The bottom of a frustrated band on an infinite decorated chain of four sites per cell

The operator cᵢ† puts a particle on site i. H is the sum of h over all shifts of the site numbers by multiples of 4. Enclose the lowest one-particle energy E₀ for
  (a) h = (2c₁†c₂ + c₁†c₃ + c₃†c₄ + c₄†c₅ + c₄†c₆ + h.c.) − c₄†c₄
  (b) h = (2c₁†c₂ + 2c₁†c₃ − 2c₃†c₄ − c₄†c₅ − c₄†c₆ + h.c.) + 2c₃†c₃
  (c) h = (c₁†c₂ + c₁†c₃ + 2c₃†c₄ + c₄†c₅ + 2c₄†c₆ + h.c.) + c₁†c₁ − c₂†c₂ + c₃†c₃ + c₄†c₄
  (d) h = (−c₁†c₂ − c₁†c₃ + 2c₃†c₄ + 2c₄†c₅ − c₄†c₆ + h.c.)

Bounds are rounded outwards (lower ones down, upper ones up). Percentages come from the rounded numbers as printed.

(a) For amplitudes that gain a phase z = exp(ik) per cell, H becomes
  [0, 2, 1, z⁻¹]
  [2, 0, 0, z⁻¹]
  [1, 0, 0, 1]
  [z, z, 1, −1]
Making every hopping negative can only lower E₀, as replacing ψ by |ψ| shows. The least ratio Hψ/ψ of any positive ψ is then a lower bound (Barta). With all hoppings negative and z = 1, (7, 6, 4, 7) goes to (−23, −21, −14, −24), so E₀ ≥ −7/2 = −3.5.

With the true signs, and x = cos k in [−1, 1], the leading minors of H + 2.6 are
  2.6
  2.76
  4.576
  1.2x + 2.4416 ≥ 1.2416, least at x = −1
The last is never negative and the others are positive, so by Sylvester's criterion E₀ ≥ −2.6. But det(H + 2.5) = x + 0.9375 is −0.0625 at x = −1, so a level lies below −2.5.

Hence −2.6 ≤ E₀ ≤ −2.5, a gap of 4.4% of the upper bound's depth below the spectrum's mean (at −1/4). Numerically (uncertified) E₀ ≈ −2.5057, so the lower bound has 94% of the slack.

(b) Now H(z) is
  [0, 2, 2, −z⁻¹]
  [2, 0, 0, −z⁻¹]
  [2, 0, 2, −2]
  [−z, −z, −2, 0]
With all hoppings negative and z = 1, (9, 7, 6, 8) goes to (−34, −26, −22, −28), so E₀ ≥ −34/9 ≥ −3.78.

With the true signs, the leading minors of H + 3 are
  3
  5
  13
  8x + 13 ≥ 5, least at x = −1
So E₀ ≥ −3. But det(H + 2.9) = 7.2x + 6.5661 is −0.6339 at x = −1, so a level lies below −2.9.

Hence −3 ≤ E₀ ≤ −2.9, a gap of 2.9% of the upper bound's depth below the spectrum's mean (at 1/2). Numerically E₀ ≈ −2.9123, so the lower bound has 88% of the slack.

(c) Now H(z) is
  [1, 1, 1, z⁻¹]
  [1, −1, 0, 2z⁻¹]
  [1, 0, 1, 2]
  [z, 2z, 2, 1]
With all hoppings negative and z = 1, (4, 7, 4, 6) goes to (−13, −23, −12, −20), so E₀ ≥ −10/3 ≥ −3.34.

With the true signs, the leading minors of H + 2.7 are
  3.7
  5.29
  17.873
  −1.2x + 2.7201 ≥ 1.5201, least at x = 1
So E₀ ≥ −2.7. But det(H + 2.6) = −1.6x − 2.3104 is −3.9104 at x = 1, so a level lies below −2.6.

Hence −2.7 ≤ E₀ ≤ −2.6, a gap of 3.2% of the upper bound's depth below the spectrum's mean (at 1/2). Numerically E₀ ≈ −2.6737, so the upper bound has 74% of the slack.

(d) Now H(z) is
  [0, −1, −1, 2z⁻¹]
  [−1, 0, 0, −z⁻¹]
  [−1, 0, 0, 2]
  [2z, −z, 2, 0]
With all hoppings negative and z = 1, (7, 4, 6, 8) goes to (−26, −15, −23, −30), so E₀ ≥ −23/6 ≥ −3.84.

With the true signs, the leading minors of H + 3.4 are
  3.4
  10.56
  32.504
  −23.2x + 25.0736 ≥ 1.8736, least at x = 1
So E₀ ≥ −3.4. But det(H + 3.3) = −22.4x + 17.0021 is −5.3979 at x = 1, so a level lies below −3.3.

Hence −3.4 ≤ E₀ ≤ −3.3, a gap of 3.0% of the upper bound's depth below the spectrum's mean (at 0). Numerically E₀ ≈ −3.3757, so the upper bound has 76% of the slack.